Delsarte–Yudin bounds for 74 particles on the sphere S⁴ with the Gaussian core exp(−5r²)

N = 74 classical particles lie on the unit sphere in ℝ⁵, and r is the chord between two. The energy E sums exp(−5r²) over all 2701 pairs, and E₀ is its minimum.

Bounds are rounded outwards (lower ones down, upper ones up). Gaps come from the printed bounds.

With t = x·y = 1 − r²/2, a pair has f(t) = exp(10t − 10). The zonal polynomials of S⁴ are P₁ = t, P₂ = (5t² − 1)/4, P₃ = (7t³ − 3t)/4, P₄ = (21t⁴ − 14t² + 1)/8, P₅ = (33t⁵ − 30t³ + 5t)/8, P₆ = (429t⁶ − 495t⁴ + 135t² − 5)/64, … By the addition theorem, each structure factor S_k = 1 + (1/37) Σ_pairs P_k(t) is a sum of squares. For h = Σ c_k P_k,
E = 2738 c₀ − 37 h(1) + Σ_pairs (f − h) + 37 Σ_(k≥1) c_k S_k,
so E₀ ≥ 2738 c₀ − 37 h(1) if h ≤ f and c₁, c₂, … ≥ 0.

Where should h touch f? The uniform moments are ⟨t^j⟩ = 0, 1/5, 0, 3/35, 0, 1/21, 0, 1/33, … If S₁ to S_m vanished, a particle's 73 partners would have Σ t^j = 74⟨t^j⟩ − 1 = −1, 69/5, −1, 187/35, −1, 53/21, −1, 41/33, … up to j = m. Rule m, the Gauss or Radau quadrature for these sums, puts w partners at each root t of a polynomial. As f's derivatives are nonnegative, its Hermite interpolant there is an h ≤ f. Each has c_k ≥ 0, and proves E₀ ≥ 37 Σ w f. The last column is the rule's own 1 + Σ w P_(m+1)(t), which no real configuration can make negative. All entries are calculated from the unrounded t and w.
m | polynomial | t (w) | f(t) | lower bound | S_(m+1)
1 | 73t + 1 | −0.014 (73) | 3.959×10⁻⁵ | 0.1 | −17
2 | (t + 1)(45t − 8) | −1 (11.87), 0.178 (61.13) | 2.061×10⁻⁹, 0.0002686 | 0.6 | −18
3 | 85t² + 5t − 16 | −0.464 (35.18), 0.405 (37.82) | 4.373×10⁻⁷, 0.002617 | 3.66 | −7.1
4 | (t + 1)(56t² − 11t − 8) | −1 (3.39), −0.292 (40.51), 0.489 (29.11) | 2.061×10⁻⁹, 2.441×10⁻⁶, 0.006020 | 6.48 | −6.9
5 | 189t³ + 35t² − 71t − 5 | −0.680 (15.06), −0.069 (37.02), 0.564 (20.92) | 5.044×10⁻⁸, 2.278×10⁻⁵, 0.01278 | 9.92 | −2.4
6 | (t + 1)(231t³ − 7t² − 77t + 1) | −1 (1.11), −0.569 (19.59), 0.013 (33.85), 0.586 (18.45) | 2.061×10⁻⁹, 1.535×10⁻⁷, 5.169×10⁻⁵, 0.01597 | 10.965 | −0.55
7 | 126t⁴ + 105t³ − 49t² − 35t + 1 | −0.917 (2.21), −0.533 (19.8), 0.028 (32.86), 0.589 (18.13) | 4.741×10⁻⁹, 2.196×10⁻⁷, 5.981×10⁻⁵, 0.01640 | 11.073 | 4.8
At m = 8, the rule has a root outside (−1, 1). Rule 7 has S₉ = 2.4, S₁₀ = −2.2, S₁₁ = 0.61, S₁₂ = 1.5, S₁₃ = 1.1.

For an explicit h of degree 5, round the nodes to −0.7, −0.7, −0.05, −0.05, 0.55, 0.55 (doubled where h is tangent). Calculated unrounded and shown to 5 decimals (or to one digit where that would give 0), f's divided differences are
order 0: 4×10⁻⁸, 4×10⁻⁸, 0.00003, 0.00003, 0.01111, 0.01111
order 1: 4×10⁻⁷, 0.00004, 0.00028, 0.01847, 0.11109
order 2: 0.00006, 0.00036, 0.03032, 0.15437
order 3: 0.00045, 0.02397, 0.20674
order 4: 0.01882, 0.14622
order 5: 0.10192
h = 4×10⁻⁸ + (4×10⁻⁷)(t + 0.7) + 0.00006(t + 0.7)² + 0.00045(t + 0.7)²(t + 0.05) + 0.01882(t + 0.7)²(t + 0.05)² + 0.10192(t + 0.7)²(t + 0.05)²(t − 0.55)
= −3×10⁻⁶ − 0.00149t − 0.01748t² + 0.00906t³ + 0.11564t⁴ + 0.10192t⁵
= 0.00641 + 0.02666 P₁ + 0.04769 P₂ + 0.05812 P₃ + 0.04405 P₄ + 0.02471 P₅.
Here f − h = (t + 0.7)²(t + 0.05)²(t − 0.55)² f⁽⁶⁾(ξ)/720 ≥ 0, h(1) = 0.20764 and E₀ ≥ 9.8.

Rule 7 violates S₁₀ ≥ 0. Linear programs go further, with h ≤ f proved in interval arithmetic.
degree | k > 7 held at S_k ≈ 0 | nearest shells t (w) with w ≥ 0.01, uncertified | lower bound | next S_k ≤ −0.002 (k ≤ 24) | seconds
10 | 10 | −0.448 (13.72), 0.036 (31.79), 0.59 (18.01) | 11.101 | S₁₁ = −1.4 | 0.1
11 | 10, 11 | −0.18 (11.16), 0.069 (25.69), 0.591 (17.8) | 11.139 | – | 0.1

The best of 1000 numerical descents has, numerically, 23 kinds of site, with t from −1 to 0.649. Its verified energy gives 11.139 ≤ E₀ ≤ 11.736. Relative to the upper bound, the gap is 99% at degree 1, 95% at 2, 69% at 3, 45% at 4, 15% at 5, 6.6% at 6, 5.6% at 7, 5.4% at 10 and 5.1% at 11.

Of the remaining gap of 0.597, Σ (f − h) supplies 35.3% (all shares are uncertified, and from unrounded values). Here the trial's pairs are assigned to the relaxed optimum's nearest shell in t:
r | partners, relaxed | partners, trial | share of gap
0.904 | 17.8 | 18.03 | 26.7%
1.365 | 25.7 | 26.43 | 5.4%
1.536 | 11.2 | 10.7 | 0.5%
1.783 | 17.2 | 16.57 | 1.6%
1.992 | 1.14 | 1.27 | 1.1%
The S_k supply 64.7%. Forbidding P_k at degree 11 adds the last column to the relative gap. A 0 means zero within the solvers' tolerance.
k | c_k | relaxed S_k | trial S_k | share of gap | loss
1 | 0.0355 | 0 | 7.4×10⁻⁵ | under 0.1% | 95%
2 | 0.0678 | 0 | 0.0021 | 0.9% | 92%
3 | 0.0867 | 0 | 0.0023 | 1.2% | 84%
4 | 0.0801 | 0 | 0.025 | 12.5% | 60%
5 | 0.0545 | 0 | 0.016 | 5.3% | 35%
6 | 0.0256 | 0 | 0.14 | 22.4% | 7.6%
7 | 0.00600 | 0 | 0.38 | 14.3% | 0.29%
8 | 0 | 5.3 | 4.5 | 0% | 0
9 | 0 | 0.59 | 0.37 | 0% | 0
10 | 0.00163 | 0 | 0.65 | 6.5% | 0.56%
11 | 0.00148 | 0 | 0.17 | 1.6% | 0.33%

No slack term can exceed the gap, so a ground state has every r ≥ 0.07 (by interval bounds on the last f − h; the trial's least is 0.838) and S₁ ≤ 0.597/(37c₁) ≤ 0.46, or |Σx| ≤ 5.9.